Frustrating spins 1 and 5/2 on an 8-site fragment of the face-centred cubic lattice

Sites 1, 2 have spin s = 5/2; sites 3…8 have spin s = 1. H = Σ J Sᵢ·Sⱼ over 13 bonds:
J = 4 on 1–3, 2–4
J = 3 on 3–5, 3–6, 4–5, 4–6, 5–7, 5–8, 6–7, 6–8
J = x on 3–4, 5–6, 7–8
As x rises from 0, bound the first point x* at which the ground state's total spin changes.

Bounds are rounded outwards (lower ones down, upper ones up), and the intercepts and slopes of the states' lines are rounded up. Percentages come from the printed bounds.

Write H = A + xB. For x ≤ 0, Lieb–Mattis applies to the sublattices {1,2,5,6} and {3,4,7,8}, of spins 2×5/2 + 2×1 = 7 and 4×1 = 4, so S = 3. Let E be the lowest energy with S = 3, and F that of the other 11 sectors. Certified diagonalization (0.5 s) gives, at x = 0:
S | multiplets | energy ≥ | slope ⟨B⟩ ≤
0 | 140 | −50.170 | 1.937
1 | 386 | −51.394 | 2.197
2 | 545 | −52.818 | 2.461
3 | 595 | −54.247 | 2.729
4 | 547 | −51.361 | 2.736
5 | 433 | −46.805 | 2.764
6 | 294 | −39.827 | 2.803
The 5 sectors left out have energy ≥ −29.749.

Split B into solvable pieces:
  S₃·S₄ ≥ −1×(1 + 1) = −2
  S₅·S₆ ≥ −1×(1 + 1) = −2
  S₇·S₈ ≥ −1×(1 + 1) = −2
So B ≥ −2 − 2 − 2 = −6. By Weyl, F ≥ −52.818 − 6x while E's state at x = 0 gives E ≤ −54.246 + 2.729x, so x* ≥ 1.428/8.729 ≥ 0.163.

E and F are concave, so they lie above their chords and below their states' lines ⟨A⟩ + x⟨B⟩. The spin holds while one of E's lines is under F's chords, and has changed once one of F's lines is under E's chords. A coarse scan first finds the spin changed at x = 4.5, so start there.
x = 4.5: E ≥ −46.753 with line −25.457 − 4.732x, and F ≥ −49.849 (S = 0) with line −27.035 − 5.069x.
  −54.246 + 2.729x minus F's chord is −1.428 at 0 and 7.8835 at 4.5, so x* ≥ 4.5×1.428/9.3115 ≥ 0.69.
  −27.035 − 5.069x minus E's chord is 27.212 at 0 and −3.0925 at 4.5, so x* ≤ 4.5×27.212/30.3045 ≤ 4.05.
x = 2: E ≥ −48.932 with line −54.071 + 2.571x, and F ≥ −48.139 (S = 2) with line −52.537 + 2.2x.
  [0, 2] is safe: at worst, at 2, −48.929 < −48.139.
  −54.071 + 2.571x minus F's chord is −0.79 at 2 and 7.3475 at 4.5, so x* ≥ 2 + 2.5×0.79/8.1375 ≥ 2.24.
  −27.035 − 5.069x minus E's chord is 11.759 at 2 and −3.0925 at 4.5, so x* ≤ 2 + 2.5×11.759/14.8515 ≤ 3.98.
x = 3: E ≥ −46.421 with line −53.755 + 2.446x, and F ≥ −46.023 (S = 2) with line −52.102 + 2.027x.
  [2, 3] is safe: at worst, at 3, −46.417 < −46.023.
  −53.755 + 2.446x minus F's chord is −0.394 at 3 and 7.101 at 4.5, so x* ≥ 3 + 1.5×0.394/7.495 ≥ 3.07.
  −27.035 − 5.069x minus E's chord is 4.179 at 3 and −3.0925 at 4.5, so x* ≤ 3 + 1.5×4.179/7.2715 ≤ 3.87.
x = 3.5: E ≥ −45.218 with line −53.5 + 2.367x, and F ≥ −45.034 (S = 2) with line −51.79 + 1.931x.
  [3, 3.5] is safe: at worst, at 3.5, −45.215 < −45.034.
  −53.5 + 2.367x minus F's chord is −0.1815 at 3.5 and 7.0005 at 4.5, so x* ≥ 3.5 + 1×0.1815/7.182 ≥ 3.525.
  −27.035 − 5.069x minus E's chord is 0.4415 at 3.5 and −3.0925 at 4.5, so x* ≤ 3.5 + 1×0.4415/3.534 ≤ 3.625.
x = 3.7: E ≥ −44.7474 with line −53.3749 + 2.3318x, and F ≥ −45.8188 (S = 0) with line −27.3041 − 5.0039x.
  −53.5 + 2.367x minus F's chord is −0.1815 at 3.5 and 1.0767 at 3.7, so x* ≥ 3.5 + 0.2×0.1815/1.2582 ≥ 3.528.
  −27.3041 − 5.0039x minus E's chord is 0.40025 at 3.5 and −1.07113 at 3.7, so x* ≤ 3.5 + 0.2×0.40025/1.47138 ≤ 3.555.
x = 3.54: E ≥ −45.1228 with line −53.4762 + 2.3598x, and F ≥ −45.0193 (S = 0) with line −27.3547 − 4.9899x.
  [3.5, 3.54] is safe: at worst, at 3.54, −45.122 < −45.020.
  −53.4762 + 2.3598x minus F's chord is −0.103208 at 3.54 and 1.07386 at 3.7, so x* ≥ 3.54 + 0.16×0.103208/1.177068 ≥ 3.5540.
  −27.3547 − 4.9899x minus E's chord is 0.103854 at 3.54 and −1.06993 at 3.7, so x* ≤ 3.54 + 0.16×0.103854/1.173784 ≤ 3.5542.

So 3.5540 ≤ x* ≤ 3.5542. The width is 0.0056% of the lower end, and Weyl's bound reached 4.6% of that end. To first order in x, S = 0 would cross at (−50.17 + 54.247)/(2.729 − 1.937) ≈ 5.15. Classical spins start to cant near 3.00. Further diagonalization finds a ground state with S = 0 at x = 3.57, 4.5, 6, 9, 15 and 30.